A Delsarte–Yudin test of the axes through the vectors with 4 nonzero entries ±1 in 6 dimensions as a ground state of 1/r on ℝP⁵

N = 120 undirected axes in ℝ⁶ act as classical particles. Two at an angle θ have the distance r = sin θ. The energy E sums 1/r over all 7140 pairs, and E₀ is its minimum. The candidate is the axes through the vectors in ℝ⁶ with 4 entries ±1 and any others 0, normalized.

Bounds are rounded outwards (lower ones down, upper ones up). Unlike other decimals, differences from a bound (also as percentages) use its printed value.

A vector that shares j nonzero positions with a given one, i of them with the opposite sign, can be chosen in C(4, j) C(j, i) C(2, 4 − j) 2^(4 − j) ways, and the inner product is (j − 2i)/4. Opposite points share an axis, so the counts at ± each inner product are added and halved.

With t = cos²θ, a pair has f(t) = 1/(1 − t)^(1/2). The zonal polynomials of ℝP⁵ are P₁ = (6t − 1)/5, P₂ = (80t² − 48t + 3)/35, P₃ = (112t³ − 120t² + 30t − 1)/21, P₄ = (2304t⁴ − 3584t³ + 1680t² − 240t + 5)/165, … Decimals are calculated from unrounded values, and then rounded.
t | partners n | f | P₁ | P₂ | P₃ | P₄
0 | 27 | 1 | −1/5 | 3/35 | −1/21 | 1/33
1/16 | 48 | 1.0328 | −1/8 | 1/112 | 37/1792 | −73/2816
1/4 | 28 | 1.1547 | 1/10 | −4/35 | 1/28 | 1/55
9/16 | 16 | 1.51186 | 19/40 | 3/80 | −79/768 | −1447/42240
So E/N = ½ Σ n f = 66.548. The candidate's structure factors S_k = 1 + Σ n P_k are S₁ = 0, S₂ = 8/7, S₃ = 5/84, S₄ = 353/660, so it's a 1-design. Any configuration's S_k are sums of squares, and for h = Σ c_k P_k,
2E/N = 120c₀ − h(1) + Σ n (f − h) + Σ_(k≥1) c_k S_k.
A bound needs h ≤ f and c₁, c₂, … ≥ 0.

Interpolating f at its own 0, 1/16, 1/16, 1/4, 1/4, 9/16, 9/16 gives Newton coefficients 1, 0.524729, 0.417526, 0.449057, 0.514017, 0.985336, 1.96967, and h = 1.12945 + 0.865507 P₁ + 0.709602 P₂ + 0.489945 P₃ + 0.258917 P₄ + 0.0925814 P₅ + 0.0168307 P₆. It proves E₀/N ≥ 65.985, and misses the candidate by (c₂S₂ + c₃S₃ + c₄S₄ + c₅S₅ + c₆S₆)/2 ≈ 0.56.

In an ideal 3-design, the 119 partners would have Σt = 19, Σt² = 13/2, Σt³ = 11/4. Gauss quadrature puts them at the roots of 330t² − 163t + 8, that is at 0.0553, 0.4387, with weights 86.6, 32.4. Let h touch f nearby. The divided differences of f at 1/10, 1/10, 4/9, 4/9 are
order 0: 1.05409, 1.05409, 1.34164, 1.34164
order 1: 0.585607, 0.834817, 1.20748
order 2: 0.723514, 1.08191
order 3: 1.04052
Newton's products expand as
t − 1/10 = 1/15 + (5/6) P₁
(t − 1/10)² = 47/1200 + (1/3) P₁ + (7/16) P₂
(t − 1/10)²(t − 4/9) = 13/4320 + (157/2160) P₁ + (269/1440) P₂ + (3/16) P₃
So h = 1.1246 + 0.804807 P₁ + 0.510912 P₂ + 0.195097 P₃. The slack f − h = (t − 1/10)²(t − 4/9)² f⁽⁴⁾(ξ)/24 is nonnegative, like every derivative of f. Hence E₀/N ≥ (120c₀ − h(1))/2 ≈ (120 × 1.1246 − 2.63542)/2, and
66.158 ≤ E₀/N ≤ 66.548.

These bounds differ by 0.390, which is 49% of the 0.792 saved over random positions. Of the slack, 6.4% comes from t = 0, 1.3% from t = 1/16, 3.7% from t = 1/4, 12.1% from t = 9/16, 75.0% from S₂ and 1.5% from S₃. The candidate is not a ground state: numerical descent reaches a verified E/N ≤ 66.198, which is below the candidate's E/N by 0.350, or 90% of the gap. So 66.158 ≤ E₀/N ≤ 66.198.

Lower degrees give 64.9 (degree 1, contacts at 0.16) and 65.96 (degree 2, contacts at 0, 0.342).